The order of the levels of a Coulomb-plus-two-thirds-power potential for charmonium

In the continuum in three dimensions, H = −0.625∇² + V(r), in GeV and GeV⁻¹, for two quarks of mass 1.6, with V(r) = −0.4/r + 0.4r^(2/3). A level's label starts with its number of radial nodes plus one. In what order do the lowest levels come, and how short a proof does each step have?

Bounds are rounded outwards (lower ones down, upper ones up), and each staircase's heights away from the curve that it bounds, sometimes with an extra margin. Gaps between levels come from the printed numbers.

At a fixed energy ε, w = √r times the radial function obeys w″ = Qw in the variable ln r, with Q = (ℓ + ½)² + 1.6r²(V − ε). By Sturm's theorem its zeros count the sector's levels below ε, and raising Q can only remove zeros. So a staircase above Q can prove that one level is below ε, and a staircase below Q that the next is above. The table lists consecutive levels from a validated integration, with the running number of states, not counting spin. It then gives the uncertified kinetic energy, the gap to the next level, between the middles of their intervals and relative to the lower one's kinetic energy, a separating ε, and the fewest steps found for the two staircases, with at most 60 each and round radii.

level | E between | states | ⟨T⟩ | gap | ε | steps
1s | 0.6456 and 0.6457 | 1 | 0.343 | 119% | 0.9 | 5 + 3
1p | 1.0548 and 1.0549 | 4 | 0.356 | 45% | 1.13 | 10 + 14
2s | 1.2144 and 1.2145 | 5 | 0.406 | 28% | 1.29 | 19 + 10
1d | 1.3283 and 1.3284 | 10 | 0.398 | 35% | 1.4 | 9 + 14
2p | 1.4666 and 1.4667 | 13 | 0.435 | 19% | 1.52 | 22 + 11
1f | 1.5499 and 1.5500 | 20 | 0.439 | 11% | 1.56 | 45 + 55
3s | 1.5966 and 1.5967 | 21 | 0.475 | 16% | 1.65 | 35 + 40
2d | 1.6715 and 1.6716 | 26 | 0.471 | 15% | 1.71 | 25 + 9
1g | 1.7416 and 1.7417 | 35 | 0.479 | – | – | –

Two of these pairs of staircases are written out below. On a step of height ±k², let a be k times its length in ln r. Then y = w′/w becomes k(y + k tanh a)/(k + y tanh a) for +k², and k(y − k tan a)/(k + y tan a) for −k². A finite first step starts w at y = k, and the last step adds a zero if it's entered with y < −k. A wall is an infinitely high step, which starts w at zero or ends the count. Each row gives the radius where a step ends, its height (proved in interval arithmetic), a, the new y and the zeros so far. The proof itself uses unrounded a and y.

For 1p < 1.13, Q = 2.25 − 0.64r − 1.808r² + 0.64r^(8/3), and a staircase above Q must give at least one zero:
r | height | a | y | zeros
0.89 | 2.26 | – | 1.503 | 0
1.35 | 0.72 | 0.3535 | 1.119 | 0
1.75 | −0.48 | 0.1798 | 0.7674 | 0
2.15 | −1.56 | 0.2571 | 0.3780 | 0
2.6 | −2.55 | 0.3035 | −0.1136 | 0
4 | −3.43 | 0.7978 | −2.147 | 0
4.7 | −1.02 | 0.1629 | −3.556 | 0
5.6 | 5.26 | 0.4018 | −6.562 | 0
7.5 | 33.69 | 1.696 | 19.97 | 1
∞ | wall | – | – | 1

For 2s > 1.13, Q = 0.25 − 0.64r − 1.808r² + 0.64r^(8/3), and a staircase below Q must give at most one zero:
r | height | a | y | zeros
0.125 | 0.14 | – | 0.3742 | 0
0.265 | −0.03 | 0.1301 | 0.2740 | 0
0.4 | −0.24 | 0.2017 | 0.1560 | 0
0.55 | −0.52 | 0.2296 | −0.01197 | 0
0.71 | −0.86 | 0.2368 | −0.2365 | 0
0.88 | −1.26 | 0.2410 | −0.5403 | 0
1.05 | −1.69 | 0.2296 | −0.9350 | 0
1.3 | −2.35 | 0.3274 | −1.836 | 0
1.65 | −3.3 | 0.4331 | −5.023 | 0
4.5 | −6.11 | 2.480 | −1.200 | 1
5.2 | −3.92 | 0.2863 | −2.170 | 1
5.9 | −0.03 | 0.02187 | −2.994 | 1
7.1 | 6.27 | 0.4636 | −3.960 | 1
∞ | 23.74 | – | k ≈ 4.872 | 1

For 1d < 1.4, Q = 6.25 − 0.64r − 2.24r² + 0.64r^(8/3), and a staircase above Q must give at least one zero:
r | height | a | y | zeros
1.75 | 6.26 | – | 2.502 | 0
2.4 | 1.12 | 0.3343 | 1.614 | 0
2.95 | −1.58 | 0.2594 | 0.9548 | 0
3.5 | −3.67 | 0.3275 | 0.2599 | 0
5.3 | −5.35 | 0.9598 | −2.622 | 0
6.1 | −1.49 | 0.1716 | −4.513 | 0
7.2 | 9.23 | 0.5037 | −10.03 | 0
9.7 | 63.17 | 2.369 | 9.251 | 1
∞ | wall | – | – | 1

For 2p > 1.4, Q = 2.25 − 0.64r − 2.24r² + 0.64r^(8/3), and a staircase below Q must give at most one zero:
r | height | a | y | zeros
0.64 | 1.1 | – | 1.049 | 0
0.97 | 0.1 | 0.1315 | 0.7604 | 0
1.25 | −0.9 | 0.2406 | 0.4410 | 0
1.5 | −1.9 | 0.2513 | 0.08045 | 0
1.75 | −2.9 | 0.2625 | −0.3724 | 0
2 | −4 | 0.2671 | −0.9690 | 0
2.3 | −5.2 | 0.3187 | −2.002 | 0
2.75 | −7 | 0.4728 | −5.474 | 0
5.6 | −10.7 | 2.326 | −0.7207 | 1
6.4 | −8.3 | 0.3847 | −2.100 | 1
7.2 | −3.3 | 0.2140 | −3.331 | 1
8.3 | 5.2 | 0.3242 | −4.825 | 1
14 | 23.3 | 2.524 | −4.506 | 1
∞ | 282.9 | – | k ≈ 16.82 | 1